The Hartree–Fock weight in 3-methylthiophene, from energy moments

3-Methylthiophene, C₅H₆S, has the SMILES Cc1ccsc1, whose order numbers its heavy atoms. Its heavy atoms are held planar, with these (x, y, z) in Å and their images under x → −x: C1 (0, −0.24, −1.73), C2 (0, −0.17, −0.22), C3 (0, 1.05, 0.53), C4 (0, 0.84, 1.88), S5 (0, −0.81, 2.25), C6 (0, −1.25, 0.61), H on C1 (0, −1.27, −2.08), H on C1 (−0.88, 0.26, −2.15). The other hydrogens lie on the outer bisectors, with C–H = 1.09 Å. π means odd in x. Ĥ is the Coulomb Hamiltonian of 8 π electrons (44 more are frozen) in 7 orbitals: π₁² π₂² π₃² π₄² of Hartree–Fock (RHF) in cc-pVDZ, and the 3 virtual π combinations closest to the STO-3G space. Its rounded integrals define a finite-basis problem, not the continuum one. Energies are in mEh, with totals counted from E(RHF) = −590.360 Eh. The Fock levels are π₁ −577 (42% on C1), π₂ −509 (31% on S5), π₃ −333 (47% on S5), π₄ −320 (37% on C6), π₅ 235, π₆ 354 (34% each on C2 and C3) and π₇ 655 (47% each on C1 and H). Percentages are uncertified weights of orbitals on atoms (all H together) and, below, of vectors in excitations i → a of the RHF determinant (only the largest are listed).

ψ is the lowest of 490 ¹A′ states (in Cs), with energy E₀. Bound w = |⟨Φ|ψ⟩|², for the RHF determinant Φ, from its Lanczos coefficients a_k (diagonal) and b_k, which encode its energy moments, and a sharp floor under the second level. Bounds are rounded outwards. Widths are taken from the printed bounds; other table entries, intermediate steps and diagnostics use unrounded values.

As exceptions, (V/D)², the share of the variance and the share of the slack come from the printed numbers.

The second ¹A′ level (50% π₃ → π₅), rounded down, is β = 253. A verified Cholesky factorization of Ĥ − β plus a rank-one term proves that only ψ lies below it (this step needs the whole matrix, and is not timed below). So w is Φ's whole weight below 253. These are the heaviest excitations in ψ, each with the norm V and mean energy D of its part of ĤΦ, and the first-order weight (V/D)² (all uncertified):
excitation | coupling V | energy D | (V/D)² | weight in ψ
π₄² → π₅² | 77 | 626 | 0.015 | 0.016
π₃ π₄ → π₅ π₆ | 69 | 827 | 0.0070 | 0.0088
π₂ π₄ → π₅ π₆ | 66 | 1065 | 0.0038 | 0.0078
π₃² → π₅² | 56 | 734 | 0.0058 | 0.0034
π₄² → π₆² | 60 | 923 | 0.0042 | 0.0030

Their V² make up 44% of the variance, b₁² = 222.19². With a₁ = 0, Cantelli's inequality gives w ≥ 253²/(253² + 222.19²) ≈ 0.564. Next, a₂ = 1052.60, so the Ritz values are 526.3 ∓ √(526.3² + 222.19²) = −44.98 and 1097.58. As E₀ is below the first, averaging (Ĥ − 1097.58)² in Φ gives w ≤ (222.19² + 1097.58²)/1142.56² ≈ 0.961 (Gauss). For the other side, the pivots of the Lanczos matrix minus β start from d₁ = −253, with d₂ = 1052.60 − 253 + 222.19²/253 = 994.7. Closing the chain with a* = β + b₂²/d₂ = 253 + 489.68²/994.7 = 494.1 makes β an eigenvalue, with the levels −70.7, 253 and 1364.3 (Gauss–Radau) and the lowest eigenvector (1, −0.3180, 0.2758). No spectrum with these moments has less weight below β (Chebyshev–Markov–Stieltjes), so w ≥ 1/(1 + 0.3180² + 0.2758²) ≈ 0.849.

Repeating this for 8 steps (1 ms to find a_k and b_k), the lowest levels also enclose E₀ (Lehmann, Ritz). The last column uses the uncertified w = 0.93646:
k | a_k | b_k | d_k | a* | E₀ ≥ | E₀ ≤ | w ≥ | w ≤ | width/(1 − w)
1 | 0 | 222 | −253 | 58 | −195.2 | 0 | 0.564 | 1 | 6.9
2 | 1053 | 490 | 995 | 494 | −70.7 | −44.9 | 0.849 | 0.961 | 1.8
3 | 1495 | 635 | 1001 | 656 | −57.0 | −51.9 | 0.913 | 0.944 | 0.49
4 | 2016 | 778 | 1360 | 697 | −54.14 | −53.16 | 0.9313 | 0.9386 | 0.11
5 | 1959 | 1034 | 1262 | 1101 | −53.71 | −53.40 | 0.9347 | 0.9374 | 0.042
6 | 2449 | 900 | 1348 | 853 | −53.563 | −53.486 | 0.93599 | 0.93676 | 0.012
7 | 2234 | 1090 | 1381 | 1114 | −53.530 | −53.506 | 0.93633 | 0.93661 | 0.0044
8 | 1969 | 836 | 855 | 1069 | −53.5225 | −53.5151 | 0.936417 | 0.936514 | 0.0015

At k = 3, 76% of the slack is in the lower bound, whose spectrum puts 0.048 at 253. The true second level has 0.00020, and the heaviest excited levels have 0.013 at 563 (24% π₄² → π₅²), 0.0074 at 571 (51% π₁ → π₅) and 0.0075 at 705 (27% π₄ → π₇), uncertified. Lowering β to 100 or 8 would leave w ≥ 0.852 or 0.592. Knowing E₀ = −53.52 would give Eckart's w ≥ 253/306.52 ≈ 0.825, and Gordon's w ≤ 1/(1 + (53.52/222.19)²) ≈ 0.946, and then [0.920, 0.938] at k = 2, [0.9336, 0.9369] at k = 3 and [0.93590, 0.93659] at k = 4.

Varying C1–C2 (moving its two sides rigidly), with new orbitals each time:
C1–C2 | b₁ | a₂ | b₂ | β | w ≥ (Cantelli) | w at k = 2 | w later | heaviest excitation
1.30 Å | 223 | 1072 | 510 | 251 | 0.559 | [0.844, 0.962] | [0.9348, 0.9376] at k = 5 | 1.2% π₄² → π₅²
1.51 Å | 222 | 1053 | 490 | 253 | 0.564 | [0.849, 0.961] | [0.9347, 0.9374] at k = 5 | 1.6% π₄² → π₅²
1.70 Å | 222 | 1043 | 480 | 254 | 0.566 | [0.851, 0.961] | [0.9345, 0.9371] at k = 5 | 1.8% π₄² → π₅²
1.80 Å | 222 | 1039 | 477 | 254 | 0.567 | [0.851, 0.960] | [0.9343, 0.9369] at k = 5 | 1.8% π₄² → π₅²